Lowest level of a quantum-well structure with 500 meV barriers

In this cross-section the outer rectangles reach to infinity. The inner columns are 5, 5 and 6 nm wide, and the inner rows, from the top, 5, 6 and 4 nm high.

  1    2    3    4    5
 [6]  [7]  [8]  [9] [10]
 11  [12]  13  [14]  15
 16  [17]  18  [19] [20]
 21   22   23   24   25

Brackets mark the well material, with V = 0 and effective mass m = 0.04. Elsewhere V = 500 meV and m = 0.08. Bound the lowest level E of −∇·c∇ + V in the plane, where c = (38.1/m) meV·nm², and its binding energy below the continuum of the quantum wells. Then bound the probabilities of some well-occupied rectangles.

Bounds, including those on the binding energy and probabilities, are rounded outwards (lower ones down, upper ones up). Gaps, binding energies and the probabilities' ranges come from the printed bounds.

In meV and nm, c = 952.5 in the well and 476.3 outside. Motion along any one column or row costs at least that line's one-dimensional lowest level ε.

line | well widths | ε ≥
column 1, 6, 11, 16, 21 | 5 nm | 121.8
column 2, 7, 12, 17, 22 | 15 nm | 26.3
column 3, 8, 13, 18, 23 | 5 nm | 121.8
column 4, 9, 14, 19, 24 | 15 nm | 26.3
column 5, 10, 15, 20, 25 | 5 nm and 4 nm | 121.8
row 1, 2, 3, 4, 5 | no well | 500
row 6, 7, 8, 9, 10 | unbounded | 0
row 11, 12, 13, 14, 15 | 5 nm and 6 nm | 97.8
row 16, 17, 18, 19, 20 | 5 nm and unbounded | 0
row 21, 22, 23, 24, 25 | no well | 500

The outermost lines put the continuum's edge between 121.875 and 121.876. With ε as the potential along the other axis, and the smaller c throughout, the adiabatic bound is E ≥ 64.2 by columns and 61.7 by rows. Hard walls around a 6×15 nm rectangle give E ≤ 952.5×29π²/900 ≤ 303.0, too high to show binding.

Hersch's method gives each shared border its own number p, and adds p∫ψ² over that border to the energy on one side and −p∫ψ² on the other, which changes nothing in total. Each rectangle then separates into intervals with these Robin coefficients at their ends (c∂ψ/∂n + pψ = 0), and E is at least the lowest rectangle's level. The table gives each interval's two coefficients and its ground state, with rounded constants and coordinates measured within the rectangle, and adds up the exact levels, each rounded down.

rectangle | x ends: ground state | y ends: ground state | level ≥
1 | (open, −50): exp(0.105x) | (−430, open): exp(−0.903y) | 500 − 5.3 − 388.3 = 106.4
2 | (50, −40): sinh(0.0668x + 0.75) | (−440, open): exp(−0.924y) | 500 − 2.2 − 406.6 = 91.2
3 | (40, −10): cos(0.0989x − 0.70) | (−440, open): exp(−0.924y) | 500 + 4.6 − 406.6 = 98.0
4 | (10, 40): cos(0.126x − 0.17) | (−440, open): exp(−0.924y) | 500 + 7.5 − 406.6 = 100.9
5 | (−40, open): exp(−0.0840x) | (−440, open): exp(−0.924y) | 500 − 3.4 − 406.6 = 90.0
6 | (open, −120): exp(0.126x) | (290, 430): cos(0.334y − 0.74) | −15.2 + 106.4 = 91.2
7 | (120, −40): cos(0.100x − 0.90) | (130, 440): sin(0.290(5−y) + 0.56) | 9.5 + 80.1 = 89.6
8 | (40, −80): cosh(0.113x + 0.39) | (250, 440): cos(0.327y − 0.68) | −12.2 + 101.5 = 89.3
9 | (80, 130): cos(0.180x − 0.44) | (40, 440): sin(0.249(5−y) + 0.49) | 31.0 + 58.9 = 89.9
10 | (−130, open): exp(−0.136x) | (290, 440): cos(0.336y − 0.74) | −17.8 + 107.3 = 89.5
11 | (open, −330): exp(0.693x) | (−130, −290): cosh(0.611y − 0.48) | 500 − 228.7 − 177.9 = 93.4
12 | (330, 330): cos(0.326x − 0.82) | (230, −130): sinh(0.113y + 0.51) | 101.3 − 12.3 = 89.0
13 | (−330, −350): cosh(0.754x − 1.6) | (−110, −250): cosh(0.530y − 0.47) | 500 − 270.6 − 133.6 = 95.8
14 | (350, 330): cos(0.294x − 0.90) | (130, −40): cos(0.0916y − 0.98) | 82.2 + 7.9 = 90.1
15 | (−330, open): exp(−0.693x) | (−250, −290): cosh(0.618y − 1.3) | 500 − 228.7 − 181.9 = 89.4
16 | (open, −480): exp(1.01x) | (370, 130): sin(0.415y + 0.49) | 500 − 483.8 + 82.1 = 98.3
17 | (480, 460): cos(0.371x − 0.94) | (470, −230): sinh(0.206y + 0.44) | 130.8 − 40.5 = 90.3
18 | (−460, −470): cosh(0.994x − 2.1) | (350, 110): sin(0.399y + 0.50) | 500 − 470.3 + 75.9 = 105.6
19 | (470, 200): sin(0.282x + 0.52) | (460, −130): sin(0.119y + 0.24) | 75.7 + 13.4 = 89.1
20 | (−200, open): exp(−0.210x) | (430, 250): cos(0.373y − 0.88) | −42.0 + 132.6 = 90.6
21 | (open, −240): exp(0.504x) | (open, −370): exp(0.777y) | 500 − 121.0 − 287.5 = 91.5
22 | (240, 190): cos(0.358x − 0.95) | (open, −470): exp(0.987y) | 500 + 61.1 − 463.9 = 97.2
23 | (−190, −260): cosh(0.568x − 0.87) | (open, −350): exp(0.735y) | 500 − 153.6 − 257.3 = 89.1
24 | (260, 70): sin(0.269x + 0.46) | (open, −460): exp(0.966y) | 500 + 34.4 − 444.4 = 90.0
25 | (−70, open): exp(−0.147x) | (open, −430): exp(0.903y) | 500 − 10.3 − 388.3 = 101.4

Hence E ≥ 89.0, set by rectangle 12. Subdividing tightens this. Each row below uses the optimal p on its grid for the lower bound, and Rayleigh–Ritz with piecewise biquadratic functions for the upper one. Those end in exponential tails.

parts per inner side | per open side | numbers p | lower | upper | gap/binding | time
1 | 1 | 40 | 90.2 | 102.0 | 43% | 7 ms
2 | 2 | 180 | 92.81 | 95.42 | 9.6% | 20 ms
4 | 4 | 760 | 94.09 | 94.73 | 2.3% | 60 ms
8 | 8 | 3120 | 94.48 | 94.65 | 0.62% | 0.4 s
16 | 17 | 13284 | 94.598 | 94.638 | 0.15% | 2.1 s

It binds by 27.237 to 27.278 meV (the table divides by the first), where the adiabatic bound allows 57.7 and the certificate 32.9.

Add a potential ±v where the ground state has probability P. As a trial state it gives E(±v) ≤ E ± vP, so with E ≤ 94.638, Hersch's lower bounds on E(+v) and E(−v) confine P.

place | v | E(+v) ≥ | E(−v) ≥ | proved range of P | best trial state
9 | 5 | 95.738 | 93.165 | 22.0% to 29.5% | 25.8%
14 | 5 | 95.694 | 93.178 | 21.1% to 29.2% | 25.1%
8 | 5 | 95.091 | 93.849 | 9.0% to 15.8% | 12.4%
10 | 5 | 94.914 | 94.007 | 5.5% to 12.7% | 9.0%
the barrier | 5 | 94.849 | 94.126 | 4.2% to 10.3% | 7.3%